3-state Potts model on the honeycomb lattice, with J₁, J₂, J₃ and J₄

The infinite honeycomb lattice consists of the integer points (x, y) with x − y not divisible by 3, with metric R² = x² + xy + y². Each site has one of 3 colours s, and H = Σ J δ(sᵢ, sⱼ), counting each pair once, with couplings labelled by symmetry class.

class | R² | example | pairs per site
1 | 1 | (1,0) to (0,1) | 3/2
2 | 3 | (2,0) to (0,1) | 3
3 | 4 | (−1,0) to (1,0) | 3/2
4 | 7 | (−2,0) to (0,1) | 3

Bound the ground-state energy per site, E₀, for (J₁, J₂, J₃, J₄) = (3, 3, 3, −1), (20, 6, 3, 1), (−8, 1, 1, 1), (3, 1, 1, 1), (10, 1, −1, 1) and (10, 6, 5, −1).

With spatial averages P = ⟨δ(sᵢ, sⱼ)⟩, the energy per site is E = (3/2)J₁P₁ + 3J₂P₂ + (3/2)J₃P₃ + 3J₄P₄. An inequality that holds in every state of a small cluster can be averaged over all the cluster's symmetry images. That makes it a linear constraint on these moments in any configuration, periodic or not. Below, a, b, c, … are the values on a cluster's sites, in order, and brackets give the classes of their pairs. Each step adds a constraint that the last optimum violates, and minimizes E again. The steps were picked from a wider search, with the final certificate known.

For (3, 3, 3, −1), E = (9/2)P₁ + 9P₂ + (9/2)P₃ − 3P₄. Term by term, E ≥ −3 at the moments (P₁, P₂, P₃, P₄) = (0, 0, 0, 1).
On the triangle a (1,0), b (3,1), c (0,2) [ac in class 2; ab, bc in 4], weights 1, −1, 1 give ⟨Σ N²⟩ = 3 + 2P₂ − 4P₄ ≥ 1, or L₁ = 1 + P₂ − 2P₄ ≥ 0. Here N is the total weight of the sites of one colour, and 3 integers with a given sum have the least Σ N² when as equal as possible. It was −1 at the last optimum; now linear programming gives E ≥ −3/2 at (0, 0, 0, 1/2).
On the rectangle a (0,−1), b (−1,0), c (1,0), d (0,1) [ab, cd in 1; ac, bd in 2; ad, bc in 3], unit weights give ⟨Σ N²⟩ = 4 + 4P₁ + 4P₂ + 4P₃ ≥ 4+1+1, or L₂ = −1 + 2P₁ + 2P₂ + 2P₃ ≥ 0. It was −1; now E ≥ 3/4 at (0, 0, 1/2, 1/2).
On a (1,0), b (2,0), c (0,1), d (1,2) [ab, ac in 1; bc, bd, cd in 2; ad in 3], unit weights give ⟨Σ N²⟩ = 4 + 4P₁ + 6P₂ + 2P₃ ≥ 4+1+1, or L₃ = −1 + 2P₁ + 3P₂ + P₃ ≥ 0. It was −1/2, but (1/2, 0, 0, 1/2) still reaches 3/4.
On a (0,−1), b (1,0), c (2,0), d (−1,1) [bc in 1; ab, ad, bd in 2; ac, cd in 4], weights 1, 1, −1, 1 give ⟨Σ N²⟩ = 4 − 2P₁ + 6P₂ − 4P₄ ≥ 1+1, or L₄ = 1 − P₁ + 3P₂ − 2P₄ ≥ 0. It was −1/2; now E ≥ 9/8 at (1/4, 1/8, 1/8, 9/16).
On a (1,0), b (2,0), c (0,1), d (2,1), e (0,2) [ab, ac, bd, ce in 1; ad, ae, bc, de in 2; be, cd in 3], unit weights give ⟨Σ N²⟩ = 5 + 8P₁ + 8P₂ + 4P₃ ≥ 4+4+1, or L₅ = −1 + 2P₁ + 2P₂ + P₃ ≥ 0. It was −1/8; now E ≥ 5/4 at (1/3, 1/6, 0, 7/12).
The certificate is E − 5/4 = (1/2)L₁ + L₄ + (11/4)L₅ + (7/4)P₃, in which no term is negative. From above, a search of periodic cells suggests colour 1 where 4x − 7y ≡ 1, 2, 5, 11, 22, 28, 31, 32 mod 36; colour 2 for 4, 7, 8, 13, 14, 17, 23, 34; otherwise colour 3 (24-site cell). Per cell 12 of 36, 12 of 72, 0 of 36 and 42 of 72 pairs are alike, which matches the optimum, so E₀ = 5/4.
Relative to the ordering energy (a uniformly random configuration’s energy minus this one’s), 5 − 5/4 = 15/4, the gap went 113%, 73%, 13%, 13%, 3.3%, 0, and dropping one constraint reopens it to 8.3% (L₁), 13% (L₄) or 3.3% (L₅). For general couplings the multipliers are (J₁ − 2J₂ − 4J₄)/2 on L₁, (2J₂ + J₄ − J₁)/2 on L₄, (2J₁ + 2J₂ + J₄)/4 on L₅ and (6J₃ − 2J₁ − 2J₂ − J₄)/4 on P₃. Varying J₃ alone, the proof holds for J₃ ≥ 11/6.

For (20, 6, 3, 1), E = 30P₁ + 18P₂ + (9/2)P₃ + 3P₄. With L₁ to L₅, E ≥ 9/2 at (0, 0, 1, 0).
On the centred triangle a (1,−1), b (1,0), c (2,0), d (0,1) [ab, bc, bd in 1; ac, ad, cd in 2], unit weights give ⟨Σ N²⟩ = 4 + 6P₁ + 6P₂ ≥ 4+1+1, or L₆ = −1 + 3P₁ + 3P₂ ≥ 0. It was −1; now E ≥ 15/2 at (0, 1/3, 1/3, 0).
On the parallelogram a (1,0), b (2,0), c (−1,1), d (0,1) [ab, ad, cd in 1; ac, bd in 2; bc in 4], unit weights give ⟨Σ N²⟩ = 4 + 6P₁ + 4P₂ + 2P₄ ≥ 4+1+1, or L₇ = −1 + 3P₁ + 2P₂ + P₄ ≥ 0. It was −1/3; now E ≥ 17/2 at (0, 1/3, 1/3, 1/3).
On a (1,−1), b (1,0), c (2,0), d (−1,1), e (0,1), f (0,2) [ab, bc, be, de, ef in 1; ac, ae, bd, bf, ce, df in 2; ad, cf in 3; af, cd in 4], weights 1, 2, 1, 1, 2, 1 give ⟨Σ N²⟩ = 12 + 24P₁ + 20P₂ + 4P₃ + 4P₄ ≥ 9+9+4, or L₈ = −5 + 12P₁ + 10P₂ + 2P₃ + 2P₄ ≥ 0. It was −1/3; now E ≥ 9 at (0, 1/3, 1/3, 1/2).
The certificate is E − 9 = (3/2)L₅ + (3/2)L₈ + 9P₁. Take colour 1 at (0,−1), (2,0), (0,1), (1,3); colour 2 at (1,0), (−1,1), (1,2), (0,4); otherwise colour 3, with periods (3,−3), (3,3) (12-site cell). Per cell 0 of 18, 12 of 36, 6 of 18 and 18 of 36 pairs are alike, which matches the optimum, so E₀ = 9.
Relative to the ordering energy, 37/2 − 9 = 19/2, the gap went 47%, 16%, 5.3%, 0, and dropping one constraint reopens it to 2.6% (L₅) or 5.3% (L₈). The simpler choice of colour 1 where x − y ≡ 1, 5 mod 9; colour 2 for 2, 7; otherwise colour 3 (6-site cell) has moments (0, 1/3, 1/3, 2/3), so the certificate's nonzero term is L₈ = 1/3, and it lies (3/2)·(1/3) = 1/2 above the lower bound.

For (−8, 1, 1, 1), E = −12P₁ + 3P₂ + (3/2)P₃ + 3P₄. With L₁ to L₈, E ≥ −12 at (1, 0, 0, 0).
On (1,0), (2,0), (0,1) [ab, ac in 1; bc in 2], weights −1, 1, 1 give ⟨Σ N²⟩ = 3 − 4P₁ + 2P₂ ≥ 1, or L₉ = 1 − 2P₁ + P₂ ≥ 0. It was −1; now E ≥ −9 at (1, 1, 0, 0).
On (0,−1), (1,0), (2,0) [bc in 1; ab in 2; ac in 4], weights 1, −1, 1 give ⟨Σ N²⟩ = 3 − 2P₁ − 2P₂ + 2P₄ ≥ 1, or L₁₀ = 1 − P₁ − P₂ + P₄ ≥ 0. It was −1; now E ≥ −7 at (2/3, 1/3, 0, 0).
On a (0,−1), b (1,0), c (2,0), d (0,1) [bc, bd in 1; ab, cd in 2; ad in 3; ac in 4], weights 1, −1, 1, 1 give ⟨Σ N²⟩ = 4 − 4P₁ + 2P₃ + 2P₄ ≥ 1+1, or L₁₁ = 1 − 2P₁ + P₃ + P₄ ≥ 0. It was −1/3; now E ≥ −13/2 at (2/3, 1/3, 1/3, 0).
The certificate is E + 13/2 = 4L₉ + L₁₀ + (3/2)L₁₁ + (1/2)P₄. Take colour 1 at (0,−1), (1,−1), (−1,0), (1,0), (−1,1), (0,1); colour 2 at (2,0), (4,0), (2,1), (3,1), (0,5), (1,5); otherwise colour 3, with periods (3,3), (−3,6) (18-site 3×3 cell). Per cell 18 of 27, 18 of 54, 9 of 27 and 0 of 54 pairs are alike, which matches the optimum, so E₀ = −13/2.
Relative to the ordering energy, −3/2 + 13/2 = 5, the gap went 110%, 50%, 10%, 0, and dropping one constraint reopens it to 80% (L₉), 20% (L₁₀) or 10% (L₁₁). As P₂ = 1/3 + (1/3)L₉ − (2/3)L₁₀ + (2/3)P₄, any configuration within ε of E₀ has 1/3 − (2/3)ε ≤ P₂ ≤ 1/3 + (4/3)ε.

For (3, 1, 1, 1), E = (9/2)P₁ + 3P₂ + (3/2)P₃ + 3P₄. With L₁ to L₁₁, E ≥ 3/2 at (0, 1/2, 0, 0).
On a (0,−1), b (1,0), c (2,0), d (−1,1), e (0,1), with [ab] for δ(a, b), add these lines, whose means follow the arrows:
  2([bc] + [be] + [de]) → 6P₁
  2[ce] + [ab] + [ad] + [bd] → 5P₂
  2[ae] → 2P₃
  2([ac] + [cd]) → 4P₄
Over 3⁵ states the least sum is 3, so L₁₂ = −3 + 6P₁ + 5P₂ + 2P₃ + 4P₄ ≥ 0. It was −1/2; now E ≥ 9/5 at (0, 3/5, 0, 0).
On a (1,−1), b (1,0), c (2,0), d (−1,1), e (0,1), f (0,2), add:
  2([ab] + [bc] + [be] + [de] + [ef]) → 10P₁
  [ac] + [ae] + [bd] + [bf] + [ce] + [df] → 6P₂
  2([ad] + [cf]) → 4P₃
  2([af] + [cd]) → 4P₄
Over 3⁶ states the least sum is 4, so L₁₃ = −2 + 5P₁ + 3P₂ + 2P₃ + 2P₄ ≥ 0. It was −1/5; now E ≥ 15/8 at (0, 1/2, 1/4, 0).
The certificate is E − 15/8 = (3/16)L₇ + (3/16)L₁₂ + (9/16)L₁₃ + (15/16)P₄. Take colour 1 at (0,1), (2,1); colour 2 at (2,0), (3,1), (1,2); otherwise colour 3, with periods (2,2), (−2,4) (8-site 2×2 cell). Per cell 0 of 12, 12 of 24, 3 of 12 and 0 of 24 pairs are alike, which matches the optimum, so E₀ = 15/8.
Relative to the ordering energy, 4 − 15/8 = 17/8, the gap went 18%, 3.5%, 0, and dropping one constraint reopens it to 2.5% (L₁₂) or 3.5% (L₁₃). Dropping just L₇ costs nothing. As P₁ = (1/2)L₇ − (1/2)L₁₂ + (1/2)L₁₃ + (1/2)P₄, and P₁ ≥ 0 always, any configuration within ε of E₀ has 0 ≤ P₁ ≤ (8/3)ε.

For (10, 1, −1, 1), E = 15P₁ + 3P₂ − (3/2)P₃ + 3P₄. With L₁ to L₁₃, E ≥ 0 at (0, 1/2, 1, 0).
On (−1,0), (1,0), (0,1) [bc in 1; ac in 2; ab in 3], weights −1, 1, 1 give ⟨Σ N²⟩ = 3 + 2P₁ − 2P₂ − 2P₃ ≥ 1, or L₁₄ = 1 + P₁ − P₂ − P₃ ≥ 0. It was −1/2; now E ≥ 3/4 at (0, 1/2, 1/2, 0).
On a (1,0), b (2,0), c (−1,1), d (0,1), e (0,2), add:
  2[ab] + [ad] + [cd] + [de] → 5P₁
  [ac] − ([ae] + [ce]) → −P₂
  −2[be] → −2P₃
  2[bc] → 2P₄
Over 3⁵ states the least sum is −1, so L₁₅ = 1 + 5P₁ − P₂ − 2P₃ + 2P₄ ≥ 0. It was −1/2; now E ≥ 1 at (0, 1/3, 2/3, 1/3).
The certificate is E − 1 = (1/4)L₆ + (3/2)L₇ + (3/4)L₁₅ + 6P₁. Take colour 1 at (0,−1), (2,0), (4,0), (0,1), (5,1), (1,2); colour 2 at (−1,0), (1,0), (2,1), (0,2), (0,4), (1,5); otherwise colour 3, with periods (3,3), (−3,6) (18-site 3×3 cell). Per cell 0 of 27, 18 of 54, 18 of 27 and 18 of 54 pairs are alike, which matches the optimum, so E₀ = 1.
Relative to the ordering energy, 13/2 − 1 = 11/2, the gap went 18%, 4.5%, 0, and dropping one constraint reopens it to 2.3% (L₇) or 4.5% (L₁₅). Dropping just L₆ costs nothing. For general couplings the multipliers are (4J₂ − 5J₃ − 8J₄)/4 on L₆, (3J₃ + 6J₄)/2 on L₇, −3J₃/4 on L₁₅ and (3J₁ − 6J₂ + 6J₃ − 6J₄)/2 on P₁. Varying J₂ alone, the proof holds for 3/4 ≤ J₂ ≤ 3. Below 3/4 the structure is beaten by colour 1 at (0,1), (2,1); colour 2 at (2,0), (3,1), (1,2); otherwise colour 3, with periods (2,2), (−2,4) (8-site 2×2 cell), with moments (0, 1/2, 1/4, 0). Above 3 it is beaten by colour 1 at (0,1), (2,1); colour 2 at (3,1), (1,3); otherwise colour 3, with periods (2,2), (−2,4) (8-site 2×2 cell), with moments (1/6, 1/6, 1, 1/6).

For (10, 6, 5, −1), E = 15P₁ + 18P₂ + (15/2)P₃ − 3P₄. With L₁ to L₁₅, E ≥ 37/6 at (2/9, 1/9, 1/3, 5/9).
On a (3,−2), b (0,−1), c (1,−1), d (−1,0), e (1,0), f (2,0), g (−1,1), k (0,1), l (2,1), m (0,2), o (1,2), p (−2,3), add:
  4([bd] + [ek] + [lo]) + 3([bc] + [dg] + [fl] + [mo]) → 24P₁
  5([bg] + [cd] + [fo] + [lm]) + 4([ac] + [af] + [be] + [ck] + [dk] + [eg] + [el] + [em] + [fk] + [gp] + [ko] + [mp]) → 68P₂
  2([bk] + [cg] + [de] + [eo] + [fm] + [kl]) → 12P₃
  −2([ab] + [al] + [dp] + [op]) − 5([bf] + [cl] + [dm] + [go]) − 6([cm] + [fg]) → −40P₄
  2([ak] + [ep]) − ([bm] + [co] + [df] + [gl]) → 0, in a further class 5, with R² = 9
Over 3¹² states the least sum is −4, so L₁₆ = 1 + 6P₁ + 17P₂ + 3P₃ − 10P₄ ≥ 0. It was −1/3; now E ≥ 25/4 at (1/6, 1/6, 1/3, 7/12).
The certificate is E − 25/4 = (1/4)L₁ + (27/4)L₅ + (1/4)L₁₆. Take colour 1 where 4x − y ≡ 1, 2, 8, 13 mod 18; colour 2 for 7, 10, 14, 17; otherwise colour 3 (12-site cell). Per cell 5 of 18, 6 of 36, 2 of 18 and 21 of 36 pairs are alike, and the moments are (5/18, 1/6, 1/9, 7/12), so E₀ = 25/4.
Relative to the ordering energy, 25/2 − 25/4 = 25/4, the gap went 1.3%, 0, and dropping one constraint reopens it to 1.6% (L₁), 18% (L₅) or 1.3% (L₁₆). The simpler choice of colour 1 where x − y ≡ 1, 5 mod 9; colour 2 for 2, 7; otherwise colour 3 (6-site cell) has moments (0, 1/3, 1/3, 2/3), so the certificate's nonzero term is L₁₆ = 1, and it lies (1/4)·1 = 1/4 above the lower bound.

The searches whose results were kept took 0.7 s.